Partition function of an Ising spin glass on a 2×6 patch of the triangular lattice

Spins σ = ±1 on sites a to l have H = −ΣJσσ′ over 21 bonds.
J = 1: ab, ag, ah, bc, bi, ci, cj, de, dj, dk, ef, ek, el, gh, hi, ij
J = −1: bh, cd, fl, jk, kl
Bound ln Z at kT = 2.

Bounds are rounded outwards (lower ones down, upper ones up), and the gaps between them come from the printed numbers.

As a trial state, keep only the tree ag, ah, bc, cd, ci, de, dk, fl, hi, ij, kl. Correlations multiply along it, with t = tanh(1/2) = 0.4621, so the other bonds' J⟨σσ⟩ are: ab via hic, t⁴; bh via ci, −t³; bi via c, t²; cj via i, t²; dj via ci, −t³; ef via dkl, t⁴; ek via d, t²; el via dk, −t³; gh via a, t²; jk via icd, t⁴. Gibbs–Bogoliubov adds (4t² − 3t³ + 3t⁴)/T to 12 ln 2 + 11 ln cosh(1/2), so ln Z ≥ 9.986. Retuning the tree's correlations gives 10.238, with ci moving most, to 0.81.

If a random tree contains each bond with probability ρ, then H is the mean of tree models with couplings J/ρ, and convexity bounds ln Z from above. With the two trees
ag, ah, bc, cd, ci, cj, ek, fl, hi, jk, kl
ab, bh, bi, cd, de, dj, dk, ef, el, gh, ij
equally likely, ln Z ≤ 12 ln 2 + 10 ln cosh(1) + ln cosh(1/2) ≤ 12.776. Over all 17,711 spanning trees, ρ is the effective resistance: 89/199 on cj; about 0.45 on ci, dj, bi, dk, bh, ek; about 0.47 on ah, el; about 0.55 on cd, ij, bc, jk, de, hi; about 0.56 on ab, kl; about 0.62 on ag, ef, fl, gh. The unrounded values give 12.749.

Any n sites can hold Σρ ≤ n − 1, and within that limit the best ρ evens out |J|/ρ. The densest part is the whole graph, with Σ|J| = 21 for eleven tree bonds. So ln Z ≤ 12 ln 2 + 11 ln cosh(21/22) ≤ 12.714, whatever the signs.

Splitting Z by the relative signs of some spins merges them into one, which feels the sum of their fields. Each line bounds one branch's ln Z with its own best ρ, after any constant ΣJσσ′/T among the merged spins.
d = j: field e + i; 1/2 + 11 ln 2 + 5 ln cosh(9/10) + 3 ln cosh(5/6) + 2 ln cosh(1/2) ≤ 11.104
d = −j: field −2c + e − i + 2k; −1/2 + 11 ln 2 + 10 ln cosh(1) ≤ 11.463
d = j = l: field 2e − f + i − k; 1/2 + 10 ln 2 + 3 ln cosh(1) + 5 ln cosh(9/10) + ln cosh(1/2) ≤ 10.6521
d = j = −l: field f + i + k; 1/2 + 10 ln 2 + 5 ln cosh(9/10) + 3 ln cosh(2/3) + ln cosh(1/2) ≤ 9.9732
d = −j = l: field −2c + 2e − f − i + k; −1/2 + 10 ln 2 + 9 ln cosh(1) ≤ 10.3355
d = −j = −l: field −2c + f − i + 3k; −1/2 + 10 ln 2 + ln cosh(3/2) + 6 ln cosh(1) + 2 ln cosh(3/4) ≤ 10.4062
d = j = l = e: field i; 3/2 + 9 ln 2 + 5 ln cosh(9/10) + ln cosh(1/2) ≤ 9.658
d = j = l = −e: field −2f + i − 2k; −1/2 + 9 ln 2 + 2 ln cosh(1) + 5 ln cosh(9/10) + ln cosh(1/2) ≤ 8.526
d = j = −l = e: field 2f + i + 2k; 1/2 + 9 ln 2 + 2 ln cosh(1) + 5 ln cosh(9/10) + ln cosh(1/2) ≤ 9.526
d = j = −l = −e: field i; 1/2 + 9 ln 2 + 5 ln cosh(9/10) + ln cosh(1/2) ≤ 8.658
d = −j = l = e: field −2c − i + 2k; 1/2 + 9 ln 2 + 7 ln cosh(1) ≤ 9.775
d = −j = l = −e: field −2c − 2f − i; −3/2 + 9 ln 2 + 7 ln cosh(1) ≤ 7.775
d = −j = −l = e: field −2c + 2f − i + 4k; −1/2 + 9 ln 2 + ln cosh(2) + 7 ln cosh(1) ≤ 10.100
d = −j = −l = −e: field −2c − i + 2k; −1/2 + 9 ln 2 + 7 ln cosh(1) ≤ 8.775
The table sums Z over these branches and those of further splits, giving each its own retuned tree for the lower bound. The spins are picked greedily for the upper bound, in an untimed search. Gaps are relative to ln Z − 12 ln 2, which by enumeration is 2.336.
spins merged | ln Z ≥ | ln Z ≤ | gap | time
dj | 10.372 | 11.993 | 69% | 0.1 s
djl | 10.403 | 11.757 | 58% | 0.2 s
djle | 10.479 | 11.418 | 40% | 0.3 s
djleb | 10.543 | 11.347 | 34% | 0.5 s
djlebh | 10.612 | 10.743 | 5.6% | 0.8 s
djlebhc | 10.641 | 10.678 | 1.6% | 0.7 s
djlebhca | 10.653 | 10.654 | 0.043% | 0.2 s

Of ten rings of 3 bonds, abh, bhi, cdj, djk, efl and ekl are frustrated; of nine rings of 4 bonds, abhg, bcih, cdji, dekj and delk are frustrated. Enumeration gives the levels −15 (×2), −13 (×8), −11 (×32), −9 (×94), … and ln Z = 10.654. Bethe's choice ρ = 1 gives 10.840, which the bounds already show to be too high. At other temperatures, without branching, ln Z is bounded as follows.
T | tree ≥ | exact | reweighted ≤
8 | 8.41 | 8.48 | 8.63
4 | 8.72 | 8.94 | 9.53
1 | 16.27 | 16.39 | 21.94
1/2 | 30.76 | 30.77 | 42.70